Density-matrix conditions for a 10-site piece of the triangular lattice in the Hubbard model

The sites, with one orbital each, lie on a triangular grid:

         1
   2   3       4
 5   6   7   8   9
          10

The 14 nearest-neighbour bonds are 2–3, 5–6–7–8–9, 1–3, 2–5, 2–6, 3–6, 3–7, 4–8, 4–9, 7–10 and 8–10. The Hamiltonian is H = −t Σ hᵢⱼ + U Σ nᵢ↑nᵢ↓, where hᵢⱼ = Σσ (c†ᵢσ cⱼσ + h.c.) hops along a bond. Here t = 1 and U = 2, so energies are in units of t.

We bound E₀, the lowest energy of this finite lattice model with six electrons and any spin, by minimizing ⟨H⟩ under conditions that every two-electron density matrix obeys. The dual solutions are verified in interval arithmetic.

Bounds are rounded outwards (lower ones down, upper ones up). Gaps, gains and their percentages come from the printed numbers.

The one-electron levels are −3.214, −2.337, −1.043, −0.669, 0.352, 0.783, 1, 1.428, 1.685 and 2.015, so six free electrons close a shell below a gap of 0.374. The best determinant found, which breaks spin symmetry with |n↑ − n↓| up to 0.45, gives E₀ ≤ −11.3415 and a Lanczos vector of spin 0 over 14,400 determinants gives E₀ ≤ −11.6431, a correlation energy of 0.3016.

Averaged over spin rotations and the symmetry (4↔9), the one- and two-electron density matrices have 1883 distinct entries, which fix ⟨H⟩ and are tied by ⟨Σnᵢ⟩ = 6 and ⟨c†c(Σnᵢ − 6)⟩ = 0. Condition D asks for ⟨A†A⟩ ≥ 0 for every combination A of products cc, which gives blocks of 55 singlet and 45 triplet pairs. Alone, it lets all 15 electron pairs take the ground state of two electrons with the one-body terms divided by 5. That energy is at least −1.1742 for a singlet and −1.1102 for a triplet, so E₀ ≥ 15×(−1.1742) = −17.6130. This puts 5.42 electrons in one orbital.

Q does the same for c†c†, and G for c†c less a constant, with 100 charge and 100 spin operators. T1 and T2 ask for ⟨A†A + AA†⟩ ≥ 0 with A made of ccc or of c†cc, in which three-electron terms cancel. Here their terms lie on at most two sites or on one of the 21 connected triples. Symmetry splits the blocks further.

conditions | largest block | seconds | E₀ ≥ | gap/correlation energy
DQ | 46 | 3.1 | −12.233 | 196%
DG | 82 | 5.4 | −11.7149 | 24%
DQG | 82 | 5.1 | −11.7003 | 19%
DQG + T1 | 110 | 6.5 | −11.6981 | 18%
DQG + T2 terms within a bond | 84 | 4.9 | −11.7001 | 19%
DQG + T2 terms on any two sites | 228 | 8.3 | −11.6972 | 18%
DQG + T1 + T2 | 339 | 24 | −11.6739 | 10%

The optima found violate the missing conditions by these lowest eigenvalues, for A with a unit vector of coefficients over distinct products of spin orbitals.

optimum | Q (singlet, triplet) | G (charge, spin) | T1 (spin ½, 3/2) | T2 (spin ½, 3/2)
D | −1.9, −1.9 | −2.6, −11 | −1.8, −1.5 | −7.5, −7.6
DQ | imposed | −0.078, −0.12 | −0.028, −0.012 | −0.12, −0.11
DG | −0.034, ≥ 0 | imposed | −0.013, ≥ 0 | −0.018, −0.0033
DQG | imposed | imposed | −0.0013, ≥ 0 | −0.0041, −0.0022
DQG + T1 | imposed | imposed | imposed | −0.0036, −0.0022

A most violated T2 operator at the DQG optimum has 5%, 62% and 33% of its weight on one, two and three sites. Of the 0.0264 that T1 and T2 gain together, T1 alone brings 8% and T2 within bonds 1%. Taking one block out of DQG lowers its unrounded bound by 0.201 for D's singlets, 0.195 for G's spin block, 0.017 for G's charge block, 0.015 for Q's singlets and 0.005 for D's triplets, and by under 0.001 for Q's triplets. Some of the uncertified optimal moments compare with the symmetry-averaged trial state's as follows.

moment | DQ | DQG | all five | trial state
⟨n₁⟩ | 0.302 | 0.385 | 0.380 | 0.369
⟨n₂⟩ | 0.631 | 0.624 | 0.625 | 0.631
⟨n₃⟩ | 0.605 | 0.612 | 0.608 | 0.606
⟨n₄⟩ | 0.636 | 0.613 | 0.617 | 0.619
⟨n₅⟩ | 0.613 | 0.612 | 0.613 | 0.619
⟨n₁↑n₁↓⟩ | 0.0004 | 0.003 | 0.003 | 0.005
⟨n₂↑n₂↓⟩ | 0.025 | 0.062 | 0.064 | 0.067
⟨n₃↑n₃↓⟩ | 0.021 | 0.058 | 0.061 | 0.064
⟨n₄↑n₄↓⟩ | 0.024 | 0.051 | 0.054 | 0.056
⟨n₅↑n₅↓⟩ | 0.019 | 0.049 | 0.051 | 0.055
⟨h₁₃⟩ | 0.680 | 0.754 | 0.749 | 0.738
⟨h₂₃⟩ | 0.615 | 0.624 | 0.620 | 0.611
⟨h₂₅⟩ | 1.130 | 1.125 | 1.131 | 1.147
⟨h₂₆⟩ | 1.111 | 1.126 | 1.129 | 1.139
⟨h₃₆⟩ | 0.893 | 0.885 | 0.885 | 0.885
⟨S₁·S₃⟩ | −0.039 | −0.039 | −0.039 | −0.038
⟨S₂·S₃⟩ | −0.061 | −0.043 | −0.041 | −0.039
⟨S₂·S₅⟩ | −0.229 | −0.155 | −0.156 | −0.160
⟨S₂·S₆⟩ | −0.225 | −0.150 | −0.149 | −0.150
natural occupation 2 | 1.973 | 1.971 | 1.972 | 1.969
natural occupation 3 | 1.812 | 1.758 | 1.785 | 1.834
natural occupation 4 | 0.098 | 0.193 | 0.174 | 0.140
natural occupation 5 | 0.027 | 0.024 | 0.022 | 0.018

As U varies, the first three rungs give these lower bounds.

U | best determinant | trial spin | E₀ ≤ | DQ | DG | DQG | last gap/correlation energy
−4 | −17.663 | 0 | −18.996 | −61.884 | −19.273 | −19.239 | 18%
1 | −12.219 | 0 | −12.314 | −12.543 | −12.333 | −12.329 | 16%
2 | −11.3415 | 0 | −11.6431 | −12.233 | −11.7149 | −11.7003 | 19%
4 | −9.895 | 0 | −10.716 | −11.937 | −10.958 | −10.910 | 24%
8 | −7.727 | 0 | −9.701 | −11.706 | −10.237 | −10.131 | 22%
16 | −6.401 | 0 | −8.860 | −11.554 | −9.717 | −9.556 | 28%